A ferromagnet with one antiferromagnetic bond on a graph of six sites and eleven bonds

For spins ½, Dᵢⱼ = 1/4 − Sᵢ·Sⱼ projects a pair on its singlet. Up to which K is the polarized state, of energy 0, a ground state?
  (a) H = 4D₁₂ + 4D₁₄ + 3D₂₃ + D₂₄ + D₂₅ + D₃₄ + D₃₅ + 3D₄₅ + D₄₆ + 4D₅₆ − K·D₁₃
  (b) H = 2D₁₂ + 2D₁₃ + 2D₂₃ + D₂₄ + D₂₅ + D₃₄ + D₃₅ + 3D₄₅ + 3D₄₆ + 2D₅₆ − K·D₁₄
  (c) H = 3D₁₂ + D₁₃ + 2D₁₄ + D₂₃ + 2D₂₄ + 3D₂₅ + D₃₄ + 2D₃₅ + 3D₄₆ + D₅₆ − K·D₄₅
  (d) H = D₁₂ + D₁₃ + D₁₄ + 2D₂₃ + 3D₂₄ + 3D₂₅ + 3D₃₄ + 3D₃₅ + D₄₆ + D₅₆ − K·D₄₅

Bounds are rounded outwards (lower ones down, upper ones up).

(a) By the octopus inequality of Caputo, Liggett and Richthammer, a star of positive couplings obeys Σᵢ JᵢDₖᵢ ≥ Σ JᵢJⱼDᵢⱼ/ΣJ, summed over the pairs of its ends, just as a star of conductances equals a mesh. Remove sites 6, 5, 2 and 4 in turn:
  D₄₆ + 4D₅₆ ≥ (4/5)D₄₅, making (19/5)D₄₅
  D₂₅ + D₃₅ + (19/5)D₄₅ ≥ (5/29)D₂₃ + (19/29)D₂₄ + (19/29)D₃₄, making (92/29)D₂₃, (48/29)D₂₄ and (48/29)D₃₄
  4D₁₂ + (92/29)D₂₃ + (48/29)D₂₄ ≥ (23/16)D₁₃ + (3/4)D₁₄ + (69/116)D₃₄, making (19/4)D₁₄ and (9/4)D₃₄
  (19/4)D₁₄ + (9/4)D₃₄ ≥ (171/112)D₁₃, making (83/28)D₁₃
So H ≥ (83/28 − K)D₁₃, whatever the number of flipped spins.

One flipped spin with amplitudes cᵢ has 2⟨ψ|Dᵢⱼ|ψ⟩ = (cᵢ − cⱼ)². Take the network's voltages, in reverse order: c₁ = 112, c₃ = 0,
  c₄ = (19c₁ + 9c₃)/28 = 76
  c₂ = (29c₁ + 23c₃ + 12c₄)/64 = 65
  c₅ = (5c₂ + 5c₃ + 19c₄)/29 = 61
  c₆ = (c₄ + 4c₅)/5 = 64
Then 2⟨ψ|H|ψ⟩ = 4·47² + 4·36² + 3·65² + 11² + 4² + 76² + 61² + 3·15² + 12² + 4·3² − 112²K = 37184 − 12544K. The threshold is exactly K = 83/28 ≈ 2.9643.

Subtracting the mean of c leaves this unchanged, and makes the squared norm 30362 − 378²/6 = 6548. At K = 3, then, the ground-state energy is at least 83/28 − 3 = −1/28 ≥ −0.0358 and at most (37184 − 37632)/(2·6548) = −56/1637 ≤ −0.0342. Numerically (uncertified) it is −0.03422.

(b) Remove sites 6, 5, 2 and 3 in turn:
  3D₄₆ + 2D₅₆ ≥ (6/5)D₄₅, making (21/5)D₄₅
  D₂₅ + D₃₅ + (21/5)D₄₅ ≥ (5/31)D₂₃ + (21/31)D₂₄ + (21/31)D₃₄, making (67/31)D₂₃, (52/31)D₂₄ and (52/31)D₃₄
  2D₁₂ + (67/31)D₂₃ + (52/31)D₂₄ ≥ (134/181)D₁₃ + (104/181)D₁₄ + (3484/5611)D₃₄, making (496/181)D₁₃ and (416/181)D₃₄
  (496/181)D₁₃ + (416/181)D₃₄ ≥ (12896/10317)D₁₄, making (104/57)D₁₄
So H ≥ (104/57 − K)D₁₄.

The voltages are c₁ = 57, c₄ = 0,
  c₃ = (31c₁ + 26c₄)/57 = 31
  c₂ = (62c₁ + 67c₃ + 52c₄)/181 = 31
  c₅ = (5c₂ + 5c₃ + 21c₄)/31 = 10
  c₆ = (3c₄ + 2c₅)/5 = 4
Then 2⟨ψ|H|ψ⟩ = 2·26² + 2·26² + 31² + 21² + 31² + 21² + 3·10² + 3·4² + 2·6² − 57²K = 5928 − 3249K. The threshold is exactly K = 104/57 ≈ 1.8246.

The squared norm becomes 5287 − 133²/6 = 14033/6. At K = 2, then, the ground-state energy is at least 104/57 − 2 = −10/57 ≥ −0.1755 and at most (5928 − 6498)/(2·(14033/6)) ≤ −0.1218. Numerically it is −0.124.

(c) Remove sites 6, 1, 2 and 3 in turn:
  3D₄₆ + D₅₆ ≥ (3/4)D₄₅
  3D₁₂ + D₁₃ + 2D₁₄ ≥ (1/2)D₂₃ + D₂₄ + (1/3)D₃₄, making (3/2)D₂₃, 3D₂₄ and (4/3)D₃₄
  (3/2)D₂₃ + 3D₂₄ + 3D₂₅ ≥ (3/5)D₃₄ + (3/5)D₃₅ + (6/5)D₄₅, making (29/15)D₃₄, (13/5)D₃₅ and (39/20)D₄₅
  (29/15)D₃₄ + (13/5)D₃₅ ≥ (377/340)D₄₅, making (52/17)D₄₅
So H ≥ (52/17 − K)D₄₅.

The voltages are c₄ = 68, c₅ = 0,
  c₃ = (29c₄ + 39c₅)/68 = 29
  c₂ = (c₃ + 2c₄ + 2c₅)/5 = 33
  c₁ = (3c₂ + c₃ + 2c₄)/6 = 44
  c₆ = (3c₄ + c₅)/4 = 51
Then 2⟨ψ|H|ψ⟩ = 3·11² + 15² + 2·24² + 4² + 2·35² + 3·33² + 39² + 2·29² + 3·17² + 51² − 68²K = 14144 − 4624K. The threshold is exactly K = 52/17 ≈ 3.0588.

The squared norm becomes 11091 − 225²/6 = 5307/2. At K = 4, then, the ground-state energy is at least 52/17 − 4 = −16/17 ≥ −0.9412 and at most (14144 − 18496)/(2·(5307/2)) = −4352/5307 ≤ −0.8200. Numerically it is −0.846.

(d) Remove sites 6, 1, 2 and 3 in turn:
  D₄₆ + D₅₆ ≥ (1/2)D₄₅
  D₁₂ + D₁₃ + D₁₄ ≥ (1/3)D₂₃ + (1/3)D₂₄ + (1/3)D₃₄, making (7/3)D₂₃, (10/3)D₂₄ and (10/3)D₃₄
  (7/3)D₂₃ + (10/3)D₂₄ + 3D₂₅ ≥ (35/39)D₃₄ + (21/26)D₃₅ + (15/13)D₄₅, making (55/13)D₃₄, (99/26)D₃₅ and (43/26)D₄₅
  (55/13)D₃₄ + (99/26)D₃₅ ≥ (495/247)D₄₅, making (139/38)D₄₅
So H ≥ (139/38 − K)D₄₅.

The voltages are c₄ = 38, c₅ = 0,
  c₃ = (10c₄ + 9c₅)/19 = 20
  c₂ = (7c₃ + 10c₄ + 9c₅)/26 = 20
  c₁ = (c₂ + c₃ + c₄)/3 = 26
  c₆ = (c₄ + c₅)/2 = 19
Then 2⟨ψ|H|ψ⟩ = 6² + 6² + 12² + 3·18² + 3·20² + 3·18² + 3·20² + 19² + 19² − 38²K = 5282 − 1444K. The threshold is exactly K = 139/38 ≈ 3.6579.

The squared norm becomes 3281 − 123²/6 = 1519/2. At K = 4, then, the ground-state energy is at least 139/38 − 4 = −13/38 ≥ −0.3422 and at most (5282 − 5776)/(2·(1519/2)) = −494/1519 ≤ −0.3252. Numerically it is −0.328.